Bounds on the magnetization curve of the spin-1/2 Heisenberg antiferromagnet on a modulated simple cubic lattice, J = (1/4, 1/2, 1/2, 1)

Spins 1/2 sit on an infinite simple cubic lattice with a periodic pattern of couplings. Its 3D cell has four sites (A1 to A4), and A4(1,0,0) is A4 shifted by (1,0,0) cells. Each cell's twelve bonds form four symmetry classes:
class 1, J₁ = 1/4: A1–A2, A3–A4(1,0,0) (making dimers)
class 2, J₂ = 1/2: A1–A4(0,0,−1), A1–A4(1,0,−1), A2–A3(0,1,0), A2–A3(−1,1,0) (making chains)
class 3, J₃ = 1/2: A1–A2(1,0,0), A3–A4 (making dimers)
class 4, J₄ = 1: A1–A3, A1–A3(0,1,−1), A2–A4, A2–A4(0,1,−1) (making chains)
H = Σ J Sᵢ·Sⱼ − h Σ Sᶻᵢ counts each bond once, with ħ = 1. Bound the ground-state energy per site e at every h ≥ 0, and the field h* at which all spins become polarized.

Decimal bounds and ranges are rounded outwards (lower ends down, upper ends up). Gaps and the trial energy's size come from the rounded bounds.

Let c₁, c₂, c₃, c₄ be the mean of ⟨S·S⟩ over each class, and m that of ⟨Sᶻ⟩. Then e = (1/8)c₁ + (1/2)c₂ + (1/4)c₃ + c₄ − hm. A piece with total spin T has Tᶻ ≤ T, so any rising line under its levels, plotted against T, is an operator inequality in Tᶻ. Averaged over the piece's symmetry copies, it holds for these means in any state. S₁, S₂, … are a piece's spins as listed, and a sum of spins shares its letter with its quantum number.

The bond A1–A2 has levels −3/4, 1/4 at T = 0, 1, so c₁ ≥ max[−3/4, 2m − 3/4].
The bond A1–A4(0,0,−1) likewise gives c₂ ≥ max[−3/4, 2m − 3/4].
The bond A1–A2(1,0,0) likewise gives c₃ ≥ max[−3/4, 2m − 3/4].
The bond A1–A3 likewise gives c₄ ≥ max[−3/4, 2m − 3/4].
(a) On the five-arm star {A1, A3, A2(1,0,0), A4(0,0,−1), A3(0,1,−1), A4(1,0,−1)}, K = S₂+…+S₆ and T = S₁+K give S₁·K = (1/2)T(T+1) − (1/2)K(K+1) − 3/8. Its lowest level for each T is −3/4, −5/4, −7/4, 5/4 at T = 0, 1, 2, 3, and Tᶻ averages to 6m. So
  2c₂ + c₃ + 2c₄ ≥ max[−7/4, 18m − 31/4].
(b) On the six-arm star {A1, A2, A3, A2(1,0,0), A4(0,0,−1), A3(0,1,−1), A4(1,0,−1)}, K = S₂+…+S₇ and T = S₁+K give S₁·K = (1/2)T(T+1) − (1/2)K(K+1) − 3/8. Its lowest level for each T is −1, −3/2, −2, 3/2 at T = 1/2, 3/2, 5/2, 7/2, and Tᶻ averages to 7m. So
  c₁ + 2c₂ + c₃ + 2c₄ ≥ max[−2, (49/2)m − 43/4].
(c) On the square {A1, A2(0,−1,0), A3, A4(0,0,−1)} (opposite corners first), K = S₁+S₂, L = S₃+S₄ and T = K+L give K·L = (1/2)T(T+1) − (1/2)L(L+1) − (1/2)K(K+1). Its lowest level for each T is −2, −1, 1 at T = 0, 1, 2, and Tᶻ averages to 4m. So
  2c₂ + 2c₄ ≥ max[−2, 4m − 2, 8m − 3].

Minimizing e under these, with c₁ ≤ 1/4, c₂ ≤ 1/4, c₃ ≤ 1/4, c₄ ≤ 1/4 and |m| ≤ 1/2, gives a broken line:
h | optimal c₁, c₂, c₃, c₄ | optimal m | e ≥
0 to 1 | −1/4, 1/4, −3/4, −3/4 | 0 | −27/32
1 to 7/4 | −1/4, −1/4, −5/12, −5/12 | 1/6 | −65/96 − (1/6)h
7/4 to 11/4 | −3/8, −1/4, −3/8, −3/8 | 3/16 | −41/64 − (3/16)h
11/4 to 15/4 | −1/4, −1/4, −1/4, −1/4 | 1/4 | −15/32 − (1/4)h
above 15/4 | 1/4, 1/4, 1/4, 1/4 | 1/2 | 15/32 − (1/2)h
As e is concave in h, and its slope is at least −1/2, only the corners need proof, each by a positive combination of the inequalities:
  h = 0: e = (1/2)c₄ + (1/8)(2c₂ + c₃ + 2c₄) + (1/8)(c₁ + 2c₂ + c₃ + 2c₄) ≥ −3/8 − 7/32 − 1/4 = −27/32
  h = 1: e = (1/2)(c₄ − 2m) + (1/8)(2c₂ + c₃ + 2c₄) + (1/8)(c₁ + 2c₂ + c₃ + 2c₄) ≥ −3/8 − 7/32 − 1/4 = −27/32
  h = 7/4: e = (1/8)(c₃ − 2m) + (1/2)(c₄ − 2m) + (1/8)(c₁ + 2c₂ + c₃ + 2c₄) + (1/4)(c₂ + c₄ − 2m) ≥ −3/32 − 3/8 − 1/4 − 1/4 = −31/32
  h = 11/4: e = (1/8)(c₁ − 2m) + (1/4)(c₃ − 2m) + (1/2)(c₄ − 2m) + (1/2)(c₂ + c₄ − 2m) ≥ −3/32 − 3/16 − 3/8 − 1/2 = −37/32
  h = 15/4: e = (1/8)(c₁ − 2m) + (1/2)(c₂ − 2m) + (1/4)(c₃ − 2m) + (c₄ − 2m) ≥ −3/32 − 3/8 − 3/16 − 3/4 = −45/32

Trial states give upper bounds. In the cone state the spins have azimuth 0° at A1, 180° at A2, 180° at A3, 0° at A4, advancing by 0°, 180° and 180° per cell along the axes, and one polar angle θ. So e ≤ −(15/32) sin²θ + (15/32) cos²θ − (1/2)h cos θ, which is least at cos θ = (4/15)h, up to 1.
State 1 has all spins up: c₁ = 1/4, c₂ = 1/4, c₃ = 1/4, c₄ = 1/4 and m = 1/2, so e ≤ 15/32 − (1/2)h.

The pieces are added one at a time below. Gaps are relative to 0.468, the size of the trial energy at h = 0. The last column is what the inequalities allow once e is at most the trial energy, before that is rounded.
h | e ≥ from bonds | with (a) | with (b) | with (c) | e ≤ | gap | m over its saturated value
0 | −1.407 | −0.907 | −0.844 | −0.844 | −0.468 (cone) | 80% | ≤ 0.50
1 | −1.407 | −0.907 | −0.844 | −0.844 | −0.535 (cone) | 66% | ≤ 0.64
2 | −1.407 | −1.057 | −1.044 | −1.016 | −0.735 (cone) | 60% | ≤ 0.77
3 | −1.407 | −1.257 | −1.250 | −1.219 | −1.068 (cone) | 32% | 0.22 to 0.90

Above h = 15/4 the lower bound equals the polarized state's energy, so h* ≤ 15/4 = 3.75. The cone is lower than that state up to h = 15/4. So h* = 15/4 exactly.